When does a star of 2 + 3 + 1 relativistic bosons with masses 1, 2 and 6 collapse?

In the 3D continuum, H = Σ √(pᵢ² + mᵢ²) − GΣ mᵢmⱼ/rᵢⱼ, with ħ = c = 1. The bosons are 2 of mass 1 (A), 3 of mass 2 (B) and 1 of mass 6 (C). Bound G*, the coupling beyond which H has no lower bound.

Final and intermediate bounds are rounded outwards (lower ones down, upper ones up), with each t rounded up. Gaps come from the printed bounds.

1. Sharing out the pairs. By Kato's inequality, √(p² + m²) ≥ |p| ≥ 2/(πr) about any point. Split each pair's attraction between its two ends, and call a particle's total its load. Then H ≥ 0 if G times every load is at most 2/π. In units of G, the strengths total 1 for AA, 12 for BB, 12 for AB, 12 for AC and 36 for BC.
Split evenly, each A carries (1 + 0.5·12 + 0.5·12)/2 = 6.5, B carries (12 + 0.5·12 + 0.5·36)/3 = 12 and C carries (0.5·12 + 0.5·36) = 24. So G* ≥ 2/(π·24) ≥ 0.02652.
If A takes 0.94 of AB, A takes all of AC and B takes 0.66 of BC, each A carries (1 + 0.94·12 + 12)/2 = 12.14, B carries (12 + 0.06·12 + 0.66·36)/3 = 12.16 and C carries (0.34·36) = 12.24. So G* ≥ 2/(π·12.24) ≥ 0.05201.

2. A collapsing state. √(p² + m²) ≤ |p| + m, and e^(−ar) has ⟨|p|⟩ = 8a/(3π). Clouds from e^(−ar) and e^(−br) have ⟨1/r₁₂⟩ = ab(a² + 3ab + b²)/(a + b)³, which is 5a/8 at a = b. Put A in e^(−λr), B in e^(−2λr) and C in e^(−3λr). The kinetic energy is at most the rest mass plus 88λ/(3π). The attraction is Gλ times 5·1/8 + 12·5·2/8 + 12·2·(1² + 3·2 + 2²)/3³ + 12·3·(1² + 3·3 + 3²)/4³ + 36·2·3·(2² + 3·2·3 + 3²)/5³ ≥ 89.658. If that wins, ⟨H⟩ → −∞ as λ grows, so G* ≤ 88/(3π·89.658) ≤ 0.10415.

Result: 0.05201 ≤ G* ≤ 0.10415. Relative to the upper bound, 0.10415, the gaps are 74.5% (even split) and 50.1% (tuned split).

Below collapse, use √(p² + m²) ≥ t|p| + m√(1 − t²) with t ≥ πG·load/2, so that t|p| cancels each load. From above, ⟨√(p² + m²)⟩ ≤ √(⟨p²⟩ + m²). At G = 0.03, t = 0.573, 0.574, 0.577 puts the lowest energy above 2·√(1 − 0.573²) + 6·√(1 − 0.574²) + 6·√(1 − 0.577²) ≥ 11.452. Step 2's state at λ = 0.29 puts it below 2·√(0.29² + 1²) + 3·√(0.58² + 2²) + √(0.87² + 6²) − 0.03·0.29·89.658 ≤ 13.613, against the rest mass 14.

Second case. The bosons are 2 of mass 1 (A), 3 of mass 4 (B) and 1 of mass 6 (C).

1. Sharing out the pairs. In units of G, the strengths total 1 for AA, 48 for BB, 24 for AB, 12 for AC and 72 for BC.
Split evenly, each A carries (1 + 0.5·24 + 0.5·12)/2 = 9.5, B carries (48 + 0.5·24 + 0.5·72)/3 = 32 and C carries (0.5·12 + 0.5·72) = 42. So G* ≥ 2/(π·42) ≥ 0.01515.
If A takes all of AB, A takes all of AC and B takes 0.58 of BC, each A carries (1 + 24 + 12)/2 = 18.5, B carries (48 + 0.58·72)/3 = 29.92 and C carries (0.42·72) = 30.24. So G* ≥ 2/(π·30.24) ≥ 0.02105.

2. A collapsing state. Put A in a state so wide that only its rest mass counts, B in e^(−5λr) and C in e^(−6λr). The kinetic energy is at most the rest mass plus 168λ/(3π). The attraction is Gλ times 48·5·5/8 + 72·5·6·(5² + 3·5·6 + 6²)/11³ ≥ 395.04. If that wins, ⟨H⟩ → −∞ as λ grows, so G* ≤ 168/(3π·395.04) ≤ 0.04513.

Result: 0.02105 ≤ G* ≤ 0.04513. Relative to the upper bound, 0.04513, the gaps are 66.4% (even split) and 53.4% (tuned split).

At G = 0.01, t = 0.291, 0.470, 0.476 puts the lowest energy above 2·√(1 − 0.291²) + 12·√(1 − 0.470²) + 6·√(1 − 0.476²) ≥ 17.782. Step 2's state at λ = 0.16 puts it below 2 + 3·√(0.8² + 4²) + √(0.96² + 6²) − 0.01·0.16·395.04 ≤ 19.682, against the rest mass 20.

Third case. The bosons are 2 of mass 2 (A), 3 of mass 3 (B) and 1 of mass 10 (C).

1. Sharing out the pairs. In units of G, the strengths total 4 for AA, 27 for BB, 36 for AB, 40 for AC and 90 for BC.
Split evenly, each A carries (4 + 0.5·36 + 0.5·40)/2 = 21, B carries (27 + 0.5·36 + 0.5·90)/3 = 30 and C carries (0.5·40 + 0.5·90) = 65. So G* ≥ 2/(π·65) ≥ 0.00979.
If A takes all of AB, A takes 0.64 of AC and B takes 0.79 of BC, each A carries (4 + 36 + 0.64·40)/2 = 32.8, B carries (27 + 0.79·90)/3 = 32.7 and C carries (0.36·40 + 0.21·90) = 33.3. So G* ≥ 2/(π·33.3) ≥ 0.01911.

2. A collapsing state. Put A in e^(−2λr), B in e^(−3λr) and C in e^(−4λr). The kinetic energy is at most the rest mass plus 136λ/(3π). The attraction is Gλ times 4·5·2/8 + 27·5·3/8 + 36·2·3·(2² + 3·2·3 + 3²)/5³ + 40·2·4·(2² + 3·2·4 + 4²)/6³ + 90·3·4·(3² + 3·3·4 + 4²)/7³ ≥ 366.44. If that wins, ⟨H⟩ → −∞ as λ grows, so G* ≤ 136/(3π·366.44) ≤ 0.03938.

Result: 0.01911 ≤ G* ≤ 0.03938. Relative to the upper bound, 0.03938, the gaps are 75.1% (even split) and 51.5% (tuned split).

At G = 0.01, t = 0.516, 0.514, 0.524 puts the lowest energy above 4·√(1 − 0.516²) + 9·√(1 − 0.514²) + 10·√(1 − 0.524²) ≥ 19.663. Step 2's state at λ = 0.26 puts it below 2·√(0.52² + 2²) + 3·√(0.78² + 3²) + √(1.04² + 10²) − 0.01·0.26·366.44 ≤ 22.534, against the rest mass 23.